Quantum Max Cut on a graph with 7 vertices and 10 edges

On 7 qubits, hᵢⱼ = (1 − SWAPᵢⱼ)/2 projects on a singlet. Bound the top eigenvalue λ of Σ hᵢⱼ over the 10 edges 1–2, 1–5, 2–3, 3–4, 3–6, 4–5, 4–6, 4–7, 5–6, 6–7.

Bounds are rounded outwards (lower ones down, upper ones up). Percentages come from the printed bounds, and the share of λ that the matching achieves is rounded down.

Any state's score bounds λ from below. A maximum cut, {1,3,5,7} | {2,4,6}, misses 1–5, 4–6, and scores 8/2 as a product state. Singlets on the matching 1–5, 3–6, 4–7 leave 1/4 on the other edges, and score 3 + 7/4 = 4.75.

From above, a star of d edges has Σh ≤ (d+1)/2, so the positive parts of 2⟨h⟩ − 1 form a fractional matching. Its dual, yᵢ + yⱼ ≥ 1 with y = 1/2 on every vertex, gives λ ≤ (10 + 3.5)/2 = 6.75.

Squares of Hermitian operators are nonnegative, and expand by h² = h and {hᵢⱼ, hᵢₖ} = (hᵢⱼ + hᵢₖ − hⱼₖ)/2. Images are under the 4 symmetries generated by (4 6) and (1 2)(3 5).
  (3 − 2(h₁₂ + h₁₅))² = 9 − 6(h₁₂ + h₁₅) − 2h₂₅, weight 1, 2 images
  (2 − (h₃₄ + h₄₅ + h₄₆ + h₄₇))² = 4 − 1.5(h₃₄ + h₄₅ + h₄₆ + h₄₇) − 0.5(h₃₅ + h₃₆ + h₃₇ + h₅₆ + h₅₇ + h₆₇), weight 3, 2 images
  (2 − (h₁₅ + h₄₅ + h₅₆))² = 4 − 2(h₁₅ + h₄₅ + h₅₆) − 0.5(h₁₄ + h₁₆ + h₄₆), weight 3, 2 images
  (3 − 2(h₄₆ + h₄₇ + h₆₇))² = 9 − 6(h₄₆ + h₄₇ + h₆₇), weight 1
The weighted sum is ≥ 0, with constant 2×9 + 2×3×4 + 2×3×4 + 9 = 75. Dropping non-edges, each coefficient of −h should reach 12:
  1–2: 2×6 = 12
  1–5, 2–3: 6 + 3×2 = 12
  3–4, 3–6, 4–5, 5–6: 3×1.5 + 3×0.5 + 3×2 = 12
  4–6: 2×3×1.5 + 2×3×0.5 + 6 = 18
  4–7, 6–7: 3×1.5 + 3×0.5 + 6 = 12
So λ ≤ 75/12 = 6.25.

Diagonalization certifies 5.59258 ≤ λ ≤ 5.59259. Measured from the lower end, the stars are 21% off and these squares 12%. At level k of a hierarchy, a semidefinite program finds the best sum of squares of degree-k polynomials in Paulis or swaps:
  Pauli level 1 (10 moments): λ ≤ 7.6138, 36% off
  swap level 1 (47 moments): λ ≤ 5.7340, 2.5% off
  Pauli level 2 (47 moments): λ ≤ 5.6509, 1.0% off
  swap level 2 (81 moments, 0.4 s): λ ≤ 5.59259, <0.001% off

Uncertified ⟨h⟩ at swap level 1 (in brackets, the top eigenstate), for one edge of each symmetry class: 0.71 (0.97) on 1–2, 0.59 (0.34) on 1–5, 0.60 (0.65) on 3–4, 0.02 (0.00) on 4–6, 0.72 (0.67) on 4–7. The relaxation puts 7.715 on the 21 pairs within {1…7}, where a total spin ≥ 1/2 allows (7 − 1)(7 + 3)/8 = 7.5. That constraint alone gives 5.6511, closing 59% of the gap.

Total spin 7/2 scores 0. For each lower total spin S, the top eigenvalue, and its bound from swap level 1 with ⟨hS²⟩ = S(S+1)⟨h⟩ imposed:
  S = 5/2, irrep [6,1], dimension 7 − 1 = 6: x/2 ≈ 2.707, where x² − 8x + 14 = 0; bound 2.708
  S = 3/2, irrep [5,2], dimension 21 − 7 = 14: 4.467; bound 4.528
  S = 1/2, irrep [4,3], dimension 35 − 21 = 14: x/2 ≈ 5.593, where x⁴ − 28x³ + 275x² − 1106x + 1496 = 0; bound 5.623
Only S = 1/2 has a bound reaching λ.

By the printed squares alone, the matching achieves 4.75/6.25 ≥ 76.0% of λ.